CN¹²⁺ at a bond length of 0.2: bounding the mean distance from the nucleus of charge 7 from both sides by a moment bootstrap

An electron moves around two fixed nuclei on the z axis: A, of charge 7, at z = −0.1, and B, of charge 6, at z = 0.1. Its distances are a from A and b from B. E is the ground-state energy. In atomic units, without the constant Coulomb energy between A and B,
  H = −∇²/2 + V, with V = −7/a − 6/b.
Take it as known from a trial state that E ≤ −56.0501. The trial state's other means are not bounds, however. The task is to bound the mean distance from the nucleus of charge 7 in the exact state, without a basis set.

The configurations are |a − b| ≤ 0.2 ≤ a + b. Let c = (a² + b² − 0.04)/(2ab), the cosine of the angle between the directions to A and B. The lowest state is unique and has no nodes, so it is a function of a and b. With Δ = ∇²,
  |∇a|² = 1, |∇b|² = 1, ∇a·∇b = c, Δa = 2/a, Δb = 2/b.
The quantity to bound is the mean of O = a. In the trial state, which comes from a large variational calculation, this mean is about 0.191 (computed).

Let ψ be the lowest state, ⟨X⟩ the mean of X with weight |ψ|², and g = ∇ ln ψ. For any function f, ⟨f(H − E)⟩ = 0, which after integrating by parts reads
  ⟨f|g|²/2 + f(V − E) − Δf/4⟩ = 0.
For any vector field Y, integrating by parts gives
  ⟨Y·g + div Y/2⟩ = 0,
where div(h∇v) = ∇h·∇v + hΔv. Here Y and ∇f must stay bounded near the charges, have no jumps, and grow at most like a power, so that no boundary term is left. The bootstrap keeps a few of these identities, forgets that they come from a wave function, and allows any probability distribution of the configuration and of g that satisfies them. The bound is the most extreme mean of any allowed distribution. An identity that this distribution already satisfies can't improve it alone. One that it violates may not either, if other distributions tie with it. To prove a bound, add the identities with multipliers, so that f and Y become sums. Completing the square in g gives
  ⟨f(V − E) − Δf/4 + div Y/2 − |Y|²/(2f)⟩ ≤ 0, provided that f ≥ 0.
As f ≥ 0, this stays true with E raised to −56.0501. Call the function in these brackets U. Then if O + U ≥ C everywhere, ⟨O⟩ ≥ C, and if O − U ≤ C everywhere, ⟨O⟩ ≤ C. “Proved” means that this was verified rigorously for all configurations by Bernstein subdivision. Proved bounds are rounded outwards. Limits are for ε → 0⁺, and a vanishing probability can still add to a mean that is large there. The distributions are rounded, so they meet even the kept identities only to within about 3% of their terms.

Each round scans a list of 27 simple identities for single additions, taking each f with its matching Y. It also looks for groups, by adding all the identities up to some degree and, if they gain, dropping the least useful in turn. It sets aside additions that gain too little, are numerically doubtful, or would bring more than 6 new identities or 14 in all. Of the rest it keeps the one with the largest estimate of ln(old gap/new gap)/(n + 1), even if another has a better bound. Here n is the number of identities added, and the gap is to the trial state's mean of O. Any other additions shown are picked afterwards, and only if their bounds are worse and don't nearly tie. The tests on the distributions also come afterwards, and play no part in the choice.

First the lower bound. Start with (1), (2) and (3):
  (1) f = 1: ⟨|g|²⟩/2 − 7⟨1/a⟩ − 6⟨1/b⟩ − E = 0.
  (2) Y = ∇a: ⟨∇a·g⟩ + ⟨1/a⟩ = 0.
  (3) Y = ∇b: ⟨∇b·g⟩ + ⟨1/b⟩ = 0.
With f = 0.0003 and Y = 0.005∇a + 0.002∇b, ⟨O⟩ ≥ 0.043 is proved.

Round 1. Some of the candidate identities:
  (4) f = b: ⟨b|g|²⟩/2 − ⟨1/b⟩/2 − 6 − 7⟨b/a⟩ − E⟨b⟩ = 0.
  (5) Y = b∇a: ⟨b∇a·g⟩ + ⟨b/a⟩ + ⟨c⟩/2 = 0.
  (6) Y = b∇b: ⟨b∇b·g⟩ + 3/2 = 0.
  (7) f = ab: ⟨ab|g|²⟩/2 − ⟨a/b⟩/2 − ⟨b/a⟩/2 − 6⟨a⟩ − 7⟨b⟩ − ⟨c⟩/2 − E⟨ab⟩ = 0.
  (8) Y = ab∇a: ⟨ab∇a·g⟩ + 3⟨b⟩/2 + ⟨ac⟩/2 = 0.
  (9) Y = ab∇b: ⟨ab∇b·g⟩ + 3⟨a⟩/2 + ⟨bc⟩/2 = 0.
  (10) f = b²: ⟨b²|g|²⟩/2 − 3/2 − 7⟨b²/a⟩ − 6⟨b⟩ − E⟨b²⟩ = 0.
  (11) Y = b²∇a: ⟨b²∇a·g⟩ + ⟨b²/a⟩ + ⟨bc⟩ = 0.
  (12) Y = b²∇b: ⟨b²∇b·g⟩ + 2⟨b⟩ = 0.
  (13) f = a: ⟨a|g|²⟩/2 − ⟨1/a⟩/2 − 7 − 6⟨a/b⟩ − E⟨a⟩ = 0.
  (14) Y = a∇a: ⟨a∇a·g⟩ + 3/2 = 0.
  (15) Y = a∇b: ⟨a∇b·g⟩ + ⟨a/b⟩ + ⟨c⟩/2 = 0.
Adding identities to those kept so far would give (computed):
  (4), (5) and (6): ⟨O⟩ ≥ 0.151
  (7), (8) and (9): ⟨O⟩ ≥ 0.091
  (10), (11) and (12): ⟨O⟩ ≥ 0.099
  (13), (14) and (15): ⟨O⟩ ≥ 0.102
Keep (4), (5) and (6). Leaving one of them out would give, for example (computed):
  (4) and (6) alone: ⟨O⟩ ≥ 0.088
  (4) and (5) alone: ⟨O⟩ ≥ 0.122
With f = 0.01296 + 0.0254b and Y = (0.03 + 0.5b)∇a + (0.1 − 0.15b)∇b, ⟨O⟩ ≥ 0.149 is proved.
The allowed distribution with the smallest ⟨O⟩ is about this one (computed), which no wave function has:
  probability 0.683 at a = 0.113, b = 0.236 (on the side of A), with g = −7.81∇a − 3.41∇b
  probability 0.17 at a = 0.27, b = 0.07 (on the axis, on the side of B), with g = −4.41∇a − 6.07∇b
  probability 0.11 at a = 0.12, b = 0.08 (between A and B, on the side of B), with g = −4.67∇a − 5.87∇b
  probability 0.037 at a = 0.06, b = 0.14 (between A and B, on the side of A), with g = −6.05∇a − 4.78∇b
  probability 0.012ε at a = 1/ε, b = 1/ε + 0.2 (far away, on the axis, on the side of A), with g = −19.7∇a + 5.9∇b

Round 2. Some of the candidate identities, tested on this distribution with E = −56.0501:
  (14) as above.
    Here the left side is −1.38 + 1.50 ≈ 0.12.
  (13) as above.
    Here the left side is 7.57 − 4.10 − 7.00 − 6.98 + 8.44 ≈ −2.07.
  (16) f = a²: ⟨a²|g|²⟩/2 − 3/2 − 6⟨a²/b⟩ − 7⟨a⟩ − E⟨a²⟩ = 0.
    Here the left side tends to +∞.
  (17) Y = a²∇a: ⟨a²∇a·g⟩ + 2⟨a⟩ = 0.
    Here the left side tends to −∞.
  (18) Y = a²∇b: ⟨a²∇b·g⟩ + ⟨a²/b⟩ + ⟨ac⟩ = 0.
    Here the left side tends to −∞.
  (15) as above.
    Here the left side is −1.24 + 1.16 + 0.19 ≈ 0.11.
Adding identities to those kept so far would give (computed):
  (14): ⟨O⟩ ≥ 0.152
  (13), (14) and (16): ⟨O⟩ ≥ 0.178
  (16), (17) and (18): ⟨O⟩ ≥ 0.152
  (15): ⟨O⟩ ≥ 0.154
  (13), (14) and (15): ⟨O⟩ ≥ 0.162
Keep (13), (14) and (16). Leaving one of them out would give, for example (computed):
  (13) and (14) alone: ⟨O⟩ ≥ 0.160
  (13) and (16) alone: ⟨O⟩ ≥ 0.162
With f = 0.01198 − 0.0297a + 0.0057b + 0.015a² and Y = (0.0513 − 0.13a + 0.13b)∇a + (0.045 − 0.07b)∇b, ⟨O⟩ ≥ 0.1774 is proved.
The allowed distribution with the smallest ⟨O⟩ is about this one (computed), which no wave function has:
  probability 0.422 at a = 0.121, b = 0.21 (on the side of A), with g = −6.41∇a − 3.09∇b
  probability 0.36 at a = 0.195, b = 0.086 (on the side of B), with g = −5.12∇a − 5.38∇b
  probability 0.17 at a = 0.32, b = 0.38 (on the side of A), with g = −9.57∇a − 2.98∇b
  probability 0.048 at a = 0.024, b = 0.224 (on the axis, on the side of A), with g = −6.16∇a − 2.34∇b

Round 3. Some of the candidate identities, tested on this distribution with E = −56.0501:
  (15) as above.
    Here the left side is −1.33 + 1.21 + 0.20 ≈ 0.08.
  (18) as above.
    Here the left side is −0.312 + 0.235 + 0.078 ≈ 0.001.
  (8) as above.
    Here the left side is −0.370 + 0.292 + 0.039 ≈ −0.039.
  (10) as above.
    Here the left side is 2.61 − 1.50 − 2.41 − 1.17 + 2.70 ≈ 0.23.
  (12) as above.
    Here the left side is −0.411 + 0.390 ≈ −0.021.
  (7) as above.
    Here the left side is 2.09 − 0.60 − 0.77 − 1.06 − 1.36 − 0.20 + 2.11 ≈ 0.21.
  (17) as above.
    Here the left side is −0.340 + 0.354 ≈ 0.014.
Adding identities to those kept so far would give (computed):
  (15): ⟨O⟩ ≥ 0.1791
  (18): no gain (meaning under about 1% of what is left to gain)
  (8): ⟨O⟩ ≥ 0.1795
  (7), (8), (10), (12) and (17): ⟨O⟩ ≥ 0.1837
  (12): ⟨O⟩ ≥ 0.1781
Keep (7), (8), (10), (12) and (17). Leaving one of them out would give, for example (computed):
  (7), (10), (12) and (17) alone: ⟨O⟩ ≥ 0.1802
  (7), (8), (10) and (12) alone: ⟨O⟩ ≥ 0.1829
With f = 0.021935 − 0.0389a + 0.0059b + 0.036a² − 0.054ab + 0.036b² and Y = (0.0857 − 0.2a + 0.31b + 0.2a² − 0.53ab)∇a + (0.093 − 0.18b + 0.24b²)∇b, ⟨O⟩ ≥ 0.1834 is proved.

Now the upper bound. Start with (1), (2) and (3).
No bound is found with these alone, so the search first adds (13) and (15).
With f = 0.0002 + 0.02812a and Y = 0.021∇a + (0.18a − 0.001)∇b, ⟨O⟩ ≤ 0.227 is proved.
The allowed distribution with the largest ⟨O⟩ is about this one (computed), which no wave function has:
  probability 0.908 at a = 0.092, b = 0.292 (on the axis, on the side of A), with g = −7.53∇a − 5.58∇b
  probability 0.092 at a = 0.0225, b = 0.1775 (between A and B, on the side of A), with g = −25.2∇a − 3.7∇b
  probability 6.2ε at a = 0.2 + ε, b = ε (at B), with g = −3.61∇a − 6.01∇b
  probability 0.14ε at a = 1/ε + 0.2, b = 1/ε (far away, on the axis, on the side of B), with g = −6.4∇b

Round 1. Some of the candidate identities, tested on this distribution with E = −56.0501:
  (16) as above.
    Here the left side tends to +∞.
  (18) as above.
    Here the left side tends to −∞.
  (17) as above.
    Here the left side tends to −∞.
  (6) as above.
    Here the left side is −4.02 + 1.50 ≈ −2.52.
  (14) as above.
    Here the left side is −2.04 + 1.50 ≈ −0.54.
Adding identities to those kept so far would give (computed):
  (16), (17) and (18): ⟨O⟩ ≤ 0.202
  (6): ⟨O⟩ ≤ 0.215
  (14): ⟨O⟩ ≤ 0.213
Keep (16), (17) and (18). Leaving one of them out would give, for example (computed):
  (16) and (18) alone: ⟨O⟩ ≤ 0.208
  (16) and (17) alone: ⟨O⟩ ≤ 0.215
With f = 0.000416 + 0.0092a + 0.064a² and Y = (0.00815 + 0.27a²)∇a + (0.0029 + 0.05a + 0.4a²)∇b, ⟨O⟩ ≤ 0.2019 is proved.
The allowed distribution with the largest ⟨O⟩ is about this one (computed), which no wave function has:
  probability 0.578 at a = 0.26, b = 0.46 (on the axis, on the side of A), with g = −3.7∇a − 6.02∇b
  probability 0.27 at a = 0.1315, b = 0.0685 (between A and B, on the side of B), with g = −4.69∇a − 6∇b
  probability 0.098 at a = 0.032, b = 0.232 (on the axis, on the side of A), with g = −10.9∇a − 6.33∇b
  probability 0.054 at a = 0.22, b = 0.02 (on the axis, on the side of B), with g = −3.83∇a − 6.01∇b

Round 2. Some of the candidate identities, tested on this distribution with E = −56.0501:
  (12) as above.
    Here the left side is −1.28 + 0.62 ≈ −0.66.
  (6) as above.
    Here the left side is −3.01 + 1.50 ≈ −1.51.
  (14) as above.
    Here the left side is −1.59 + 1.50 ≈ −0.09.
  (11) as above.
    Here the left side is −1.28 + 0.64 + 0.27 ≈ −0.37.
Adding identities to those kept so far would give (computed):
  (12): ⟨O⟩ ≤ 0.1984
  (6): ⟨O⟩ ≤ 0.1964
  (14): ⟨O⟩ ≤ 0.2010
  (11): ⟨O⟩ ≤ 0.1996
Keep (6). With f = 0.002739 + 0.01175a + 0.0586a² and Y = (0.0252 + 0.17a²)∇a + (0.0074 + 0.1a − 0.013b + 0.43a²)∇b, ⟨O⟩ ≤ 0.1966 is proved.
The allowed distribution with the largest ⟨O⟩ is about this one (computed), which no wave function has:
  probability 0.717 at a = 0.17, b = 0.194 (on the side of A), with g = −4.68∇a − 5.34∇b
  probability 0.12 at a = 0.18, b = 0.21 (on the side of A), with g = −4.55∇a − 5.42∇b
  probability 0.099 at a = 0.45, b = 0.25 (on the axis, on the side of B), with g = −3∇a − 6.85∇b
  probability 0.045 at a = 0.022, b = 0.178 (between A and B, on the side of A), with g = −8.36∇a − 2.5∇b
  probability 0.019 at a = 0.37, b = 0.57 (on the axis, on the side of A), with g = −3.21∇a − 6.34∇b
  probability 2ε at a = 0.2 + ε, b = ε (at B), with g = −4.31∇a − 6∇b

Round 3. Some of the candidate identities, tested on this distribution with E = −56.0501:
  (5) as above.
    Here the left side is −1.52 + 1.41 + 0.21 ≈ 0.10.
  (7) as above.
    Here the left side is 1.73 − 0.66 − 0.70 − 1.18 − 1.46 − 0.21 + 2.44 ≈ −0.04.
  (9) as above.
    Here the left side is −0.352 + 0.294 + 0.048 ≈ −0.010.
  (12) as above.
    Here the left side is −0.347 + 0.416 ≈ 0.069.
  (8) as above.
    Here the left side is −0.343 + 0.312 + 0.055 ≈ 0.024.
  (11) as above.
    Here the left side is −0.350 + 0.283 + 0.096 ≈ 0.029.
  (10) as above.
    Here the left side is 1.75 − 1.50 − 1.98 − 1.25 + 2.58 ≈ −0.40.
Adding identities to those kept so far would give (computed):
  (5): ⟨O⟩ ≤ 0.1955
  (12): ⟨O⟩ ≤ 0.1961
  (11): ⟨O⟩ ≤ 0.1963
  (7), (8) and (9): ⟨O⟩ ≤ 0.1940
  (10), (11) and (12): ⟨O⟩ ≤ 0.1957
Keep (7), (8) and (9). Leaving one of them out would give, for example (computed):
  (7) and (9) alone: ⟨O⟩ ≤ 0.1946
  (7) and (8) alone: ⟨O⟩ ≤ 0.1957
With f = 0.00553 + 0.02104a + 0.0584a² − 0.024ab and Y = (0.04704 + 0.13a² + 0.06ab)∇a + (0.0146 + 0.192a − 0.014b + 0.43a² − 0.3ab)∇b, ⟨O⟩ ≤ 0.1941 is proved.
One more round was tried, but did not end in a better proved bound.

Together, 0.1834 ≤ ⟨O⟩ ≤ 0.1941.